Frustrating spins 1/2 on an 8-site fragment of the kagome lattice

All 8 sites have spin s = 1/2. H = Σ J Sᵢ·Sⱼ over 10 bonds:
J = 1 on 1–2, 1–3, 2–4, 3–5, 3–6, 4–7, 6–7, 7–8
J = x on 4–8, 5–6
As x rises from 0, bound the first point x* at which the ground state's total spin changes.

Bounds are rounded outwards (lower ones down, upper ones up), and the intercepts and slopes of the states' lines are rounded up. Percentages come from the printed bounds.

Write H = A + xB. For x ≤ 0, Lieb–Mattis applies to the sublattices {1,4,5,6,8} and {2,3,7}, of spins 5×1/2 = 5/2 and 3×1/2 = 3/2, so S = 1. Let E be the lowest energy with S = 1, and F that of the other 4 sectors. Certified diagonalization (<0.1 s) gives, at x = 0:
S | multiplets | energy ≥ | slope ⟨B⟩ ≤
0 | 14 | −2.963 | 0.028
1 | 28 | −3.322 | 0.432
2 | 20 | −2.223 | 0.442
3 | 7 | −0.299 | 0.456
4 | 1 | 1.999 | 0.501

Split B into solvable pieces:
  S₄·S₈ ≥ −(1/2)×(1/2 + 1) = −0.75
  S₅·S₆ ≥ −(1/2)×(1/2 + 1) = −0.75
So B ≥ −0.75 − 0.75 = −1.5. By Weyl, F ≥ −2.963 − 1.5x while E's state at x = 0 gives E ≤ −3.321 + 0.432x, so x* ≥ 0.358/1.932 ≥ 0.185.

E and F are concave, so they lie above their chords and below their states' lines ⟨A⟩ + x⟨B⟩. The spin holds while one of E's lines is under F's chords, and has changed once one of F's lines is under E's chords. A coarse scan first finds the spin changed at x = 1, so start there.
x = 1: E ≥ −3.04 with line −2.694 − 0.345x, and F ≥ −3.375 (S = 0) with line −2.667 − 0.707x.
  −3.321 + 0.432x minus F's chord is −0.358 at 0 and 0.486 at 1, so x* ≥ 1×0.358/0.844 ≥ 0.42.
  −2.667 − 0.707x minus E's chord is 0.655 at 0 and −0.334 at 1, so x* ≤ 1×0.655/0.989 ≤ 0.67.
x = 0.5: E ≥ −3.12 with line −3.299 + 0.36x, and F ≥ −3.084 (S = 0) with line −2.859 − 0.448x.
  [0, 0.5] is safe: at worst, at 0.5, −3.119 < −3.084.
  −3.299 + 0.36x minus F's chord is −0.035 at 0.5 and 0.436 at 1, so x* ≥ 0.5 + 0.5×0.035/0.471 ≥ 0.537.
  −2.859 − 0.448x minus E's chord is 0.037 at 0.5 and −0.267 at 1, so x* ≤ 0.5 + 0.5×0.037/0.304 ≤ 0.561.
x = 0.57: E ≥ −3.0954 with line −3.2874 + 0.337x, and F ≥ −3.1169 (S = 0) with line −2.8382 − 0.4886x.
  −3.2874 + 0.337x minus F's chord is −0.0349 at 0.5 and 0.02159 at 0.57, so x* ≥ 0.5 + 0.07×0.0349/0.05649 ≥ 0.5432.
  −2.8382 − 0.4886x minus E's chord is 0.0375 at 0.5 and −0.021302 at 0.57, so x* ≤ 0.5 + 0.07×0.0375/0.058802 ≤ 0.5447.

So 0.5432 ≤ x* ≤ 0.5447. The width is 0.28% of the lower end, and Weyl's bound reached 34% of that end. To first order in x, S = 0 would cross at (−2.963 + 3.322)/(0.432 − 0.028) ≈ 0.889. Classical spins start to cant near 0.500. Further diagonalization finds a ground state with S = 0 at x = 0.546, 1, 1.5, 2, 3, 5 and 10.